Ising octahedron of six spins with a mode that stretches one bond and shortens another

With Pauli matrices X, Y, Z, and no cut-off on the quanta, whose energy is the unit,
H = h + a†a + gV(a + a†), g = 0.8,
h = 0.25(X₁ + X₂ + X₃ + X₄ + X₅ + X₆) − 0.25(Z₁Z₂ + Z₁Z₃ + Z₁Z₄ + Z₁Z₅ + Z₂Z₃ + Z₂Z₄ + Z₂Z₆ + Z₃Z₅ + Z₃Z₆ + Z₄Z₅ + Z₄Z₆ + Z₅Z₆),
V = Z₂Z₃ − Z₄Z₆.
Enclose the lowest energy E.

Bounds are rounded outwards (lower ones down, upper ones up). Gaps come from the printed numbers.

h has the lowest level −3.190. With |A|² = A†A, dropping |a + gV|² leaves h − 0.64V² ≥ −4.041, where
V² = 2 − 2Z₂Z₃Z₄Z₆.
The bound ignores the commutators
C = [h, V] = −0.5i(Y₂Z₃ + Z₂Y₃ − Y₄Z₆ − Z₄Y₆),
D = [V, C] = −X₂ − X₃ − X₄ − X₆,
C†C = 1 + 0.5(X₂X₃ + X₄X₆) − 0.5(Y₂Z₃Y₄Z₆ + Y₂Z₃Z₄Y₆ + Z₂Y₃Y₄Z₆ + Z₂Y₃Z₄Y₆).

Eigenstates have ⟨[H, Va]⟩ = ⟨(C − V)a − gV²⟩ = 0. Adding cg times this and its adjoint turns the square into |a + g(1 − c)V − gcC|², and leaves h − g²[(1 + c²)V² − c(1 − c)D + c²C†C]. Its lowest level, a lower bound on E for any c, is at least −3.978 at c = 0.05, −3.939 at 0.1, −3.922 at 0.15, −3.929 at 0.2 and −3.959 at 0.25 (near the best of eleven values tried, 30 ms in all). For c = 0.15 the operator is
h − 0.6544V² + 0.0816D − 0.0144C†C = −1.3232 + 0.25(X₁ + X₅) + 0.1684(X₂ + X₃ + X₄ + X₆) − 0.25(Z₁Z₂ + Z₁Z₃ + Z₁Z₄ + Z₁Z₅ + Z₂Z₃ + Z₂Z₄ + Z₂Z₆ + Z₃Z₅ + Z₃Z₆ + Z₄Z₅ + Z₄Z₆ + Z₅Z₆) − 0.0072(X₂X₃ + X₄X₆) + 0.0072(Y₂Z₃Y₄Z₆ + Y₂Z₃Z₄Y₆ + Z₂Y₃Y₄Z₆ + Z₂Y₃Z₄Y₆) + 1.3088Z₂Z₃Z₄Z₆.

The adiabatic bound works with the coordinate q = (a + a†)/2 instead. The zero-point energy of an oscillator of frequency κ gives a†a ≥ (1 − κ²)q² − (1 − κ)/2, and what is left can be minimized at each q. The lowest level of h + 1.6qV is concave in q, so it lies above its chords, and its slope is at most 3.2 in size. At q = 0, ±0.25, …, ±2 it is at least −3.19, −3.212, −3.332, −3.77, −4.465, −5.223, −6.001, −6.787, −7.577. With κ = 0.1 the worst piece is −1.285 − 3.144q + 0.99q² − 0.45, at q ≈ 1.588, so E ≥ −4.232. A finer and wider grid gives −4.231 at κ = 0.1, and a coherent state at q = 1.5625 gives E ≤ −3.755.

Ritz gives −3.267 with 1 quantum, −3.363 with 2, −3.620 with 4 and −3.7783 with 8. From below, E ≥ x if every 64×64 pivot Fₙ = h + n − x − (n + 1)g²VFₙ₊₁⁻¹V is positive, where a completed square shows Fₙ ≥ n/2 for large n. With that and Ritz at 23 quanta, E is in [−3.7827511, −3.7827510] (0.2 s). Relative to the shift from h's level (≈ 0.593) the gaps are 44% (square), 23% (commutator) and 76% (adiabatic).

uncertified means | h | V² | D | C†C
lowest level at c = 0 | −2.05 | 3.11 | 2.34 | 0.72
at c = 0.15 | −1.84 | 3.41 | 1.92 | 0.59
Ritz state, with ⟨a†a⟩ ≈ 2.2 | −1.43 | 3.74 | 0.89 | 1.57

As g varies, with the lower bounds on the left:
g | square | commutator (c) | adiabatic (κ) | E | coherent state
0.2 | −3.201 | −3.196 (0.2) | −3.215 (0.95) | [−3.194, −3.193] | −3.189
0.4 | −3.245 | −3.220 (0.25) | −3.280 (0.82) | [−3.206, −3.205] | −3.189
0.6 | −3.406 | −3.314 (0.25) | −3.440 (0.5) | [−3.250, −3.249] | −3.189
0.8 | −4.041 | −3.922 (0.15) | −4.231 (0.1) | [−3.783, −3.782] | −3.755
1.2 | −7.001 | −6.957 (0.05) | −7.400 (0.05) | [−6.912, −6.911] | −6.909
1.6 | −11.423 | −11.400 (0.03) | −11.878 (0) | [−11.378, −11.377] | −11.374